Stacking of close-packed layers, with J₁, J₂, J₄ and K

An infinite stack of close-packed layers has each layer in position A, B or C, unlike the one below. Let σᵢ = +1 if the step to layer i is A→B, B→C or C→A, and −1 otherwise. The energy is the sum over i of w = −J₁σᵢ₋₁σᵢ − J₂σᵢ₋₂σᵢ − J₄σᵢ₋₄σᵢ − Kσᵢ₋₅σᵢ₋₄σᵢ₋₁σᵢ. Bound the least energy per layer, E₀, over all sequences, for (J₁, J₂, J₄, K) = (−1, −1, −2, −2) and (−2, −7, 2, −1).

Call a layer h if its two neighbours have the same position, and c otherwise. Then σ changes sign exactly at the h layers, so the letters fix every term. A sequence is a walk v → v′ on 16 states, the last four symbols, and w(x) is the cost of appending x. For any function u, u(v′) − u(v) telescopes, so E₀ ≥ min [w + u(v′) − u(v)] over all steps. Any cycle's mean cost is an upper bound, and the best u reaches the minimum mean cycle.

For (−1, −1, −2, −2), no step is cheaper than appending h to cccc, so E₀ ≥ −1 − 1 − 2 − 2 = −6. Let fₖ(v) = min [w + fₖ₋₁(v′)], with f₀ = 0, be the least cost of k steps from v.

v | w(c) | w(h) | f₁ | f₂ | f₃ | f₄ | f₅ | f₆ | f₇
cccc | 6 | −6 | −6 | −6 | −10 | −12 | −14 | −18 | −18
ccch | 0 | 0 | 0 | −4 | −6 | −8 | −12 | −12 | −14
cchc | 2 | −2 | −2 | −6 | −6 | −12 | −12 | −14 | −18
cchh | 4 | −4 | −4 | −4 | −8 | −10 | −10 | −12 | −16
chcc | 2 | −2 | −2 | −6 | −8 | −12 | −12 | −18 | −18
chch | 4 | −4 | −4 | −4 | −10 | −10 | −12 | −16 | −18
chhc | 6 | −6 | −6 | −6 | −8 | −12 | −14 | −16 | −20
chhh | 0 | 0 | 0 | −4 | −6 | −6 | −8 | −12 | −14
hccc | 2 | −2 | −2 | −4 | −6 | −8 | −10 | −14 | −16
hcch | −4 | 4 | −4 | −6 | −10 | −10 | −16 | −16 | −18
hchc | −2 | 2 | −2 | −4 | −8 | −10 | −14 | −14 | −20
hchh | 0 | 0 | 0 | −6 | −6 | −8 | −12 | −14 | −16
hhcc | −2 | 2 | −2 | −4 | −6 | −8 | −10 | −14 | −16
hhch | 0 | 0 | 0 | −2 | −6 | −8 | −10 | −14 | −14
hhhc | 2 | −2 | −2 | −2 | −4 | −8 | −10 | −12 | −16
hhhh | −4 | 4 | −4 | −6 | −6 | −8 | −12 | −14 | −16

Cutting the walk into free pieces of k steps gives E₀ ≥ min fₖ/k = −6, −3, −10/3, −3, −16/5, −3, −20/7. Karp's algorithm finds the cycle (cchchhch) = 8H, which gives E₀ ≤ −5/2, leaving gaps of 41%, 5.9%, 9.8%, 5.9%, 8.2%, 5.9%, 4.2%. Gaps are relative to the full range of the energy per layer, from the minimum to the maximum mean cycle, 17/2. Take u = min [fₖ + (5/2)k] over k = 0 to 7. Then no excess Δ = w + u(v′) − u(v) + 5/2 is negative:

v | u | Δ(c) | Δ(h)
cccc | −7/2 | 17/2 | 0
ccch | 0 | 1/2 | 1
cchc | −2 | 7/2 | 0
cchh | −3/2 | 9/2 | 0
chcc | −3 | 15/2 | 0
chch | −5/2 | 13/2 | 0
chhc | −7/2 | 12 | 0
chhh | 0 | 5/2 | 1
hccc | 0 | 1 | 1/2
hcch | −7/2 | 0 | 17/2
hchc | −5/2 | 0 | 9/2
hchh | −1 | 0 | 7/2
hhcc | 0 | 1/2 | 1
hhch | 0 | 0 | 3/2
hhhc | 0 | 9/2 | 1/2
hhhh | −3/2 | 0 | 13/2

Δ vanishes along hhch → hchc → chcc → hcch → cchc → chch → hchh → chhc → hhch, which repeats (cchchhch), the polytype 8H with layers ABCACBCB, so E₀ = (J₂ + 2K)/2 = −5/2. No other cycle ties. A cheapest fault, …(cchchhch) hch (cchchhch)…, pays 3/2 on hhch → hchh. Now vary J₄ alone. As E₀ is concave, certificates at the crossings and limits (not shown) prove the whole table.

a ground state | E₀ | range
(chhh) = 8H | (3 + 2J₄)/2 | J₄ ≤ −17/4
(chh) = 9R | (J₄ − 4)/3 | −17/4 ≤ J₄ ≤ −7/2
(cchchhch) = 8H | −5/2 | −7/2 ≤ J₄ ≤ 5/2
(chchh) = 10H | (−10 − J₄)/5 | 5/2 ≤ J₄ ≤ 15/4
(ch) = 4H | 1 − J₄ | J₄ ≥ 15/4

For (−2, −7, 2, −1), no step is cheaper than appending h to cchc, so E₀ ≥ −2 − 7 − 2 − 1 = −12.

v | w(c) | w(h) | f₁ | f₂ | f₃ | f₄
cccc | 8 | −8 | −8 | −10 | −22 | −28
ccch | −2 | 2 | −2 | −14 | −20 | −30
cchc | 12 | −12 | −12 | −18 | −28 | −34
cchh | −6 | 6 | −6 | −14 | −22 | −32
chcc | 12 | −12 | −12 | −16 | −28 | −34
chch | −6 | 6 | −6 | −16 | −22 | −32
chhc | 8 | −8 | −8 | −16 | −26 | −32
chhh | −2 | 2 | −2 | −8 | −16 | −26
hccc | 6 | −6 | −6 | −8 | −20 | −26
hcch | −4 | 4 | −4 | −16 | −22 | −32
hchc | 10 | −10 | −10 | −16 | −26 | −32
hchh | −8 | 8 | −8 | −16 | −24 | −34
hhcc | 10 | −10 | −10 | −14 | −26 | −32
hhch | −8 | 8 | −8 | −18 | −24 | −34
hhhc | 6 | −6 | −6 | −14 | −24 | −30
hhhh | −4 | 4 | −4 | −10 | −18 | −28

So E₀ ≥ min fₖ/k = −12, −9, −28/3, −17/2. Karp's algorithm finds the cycle (ch) = 4H, which gives E₀ ≤ −8, leaving gaps of 25%, 6.3%, 8.3%, 3.1%. Gaps are relative to the full range, 16. Take u = min [fₖ + 8k] over k = 0 to 4. Then no excess Δ = w + u(v′) − u(v) + 8 is negative:

v | u | Δ(c) | Δ(h)
cccc | 0 | 16 | 0
ccch | 0 | 2 | 10
cchc | −4 | 20 | 0
cchh | 0 | 0 | 14
chcc | −4 | 24 | 0
chch | 0 | 0 | 12
chhc | −2 | 16 | 0
chhh | 0 | 6 | 10
hccc | 0 | 14 | 2
hcch | 0 | 0 | 12
hchc | −2 | 16 | 0
hchh | −2 | 0 | 18
hhcc | −2 | 20 | 0
hhch | −2 | 0 | 16
hhhc | 0 | 12 | 0
hhhh | 0 | 4 | 12

Δ vanishes along chch → hchc → chch, which repeats (ch), the polytype 4H with layers ABCB, so E₀ = J₂ − J₄ − K = −8. No other cycle ties. A cheapest fault, …(ch) hchch (ch)…, pays 12 on chch → hchh. Now vary J₄ alone.

a ground state | E₀ | range
(chhh) = 8H | J₄ | J₄ ≤ −5
(chh) = 9R | (J₄ − 10)/3 | −5 ≤ J₄ ≤ −7/2
(chchh) = 10H | (−26 − J₄)/5 | −7/2 ≤ J₄ ≤ −1
(ch) = 4H | −6 − J₄ | J₄ ≥ −1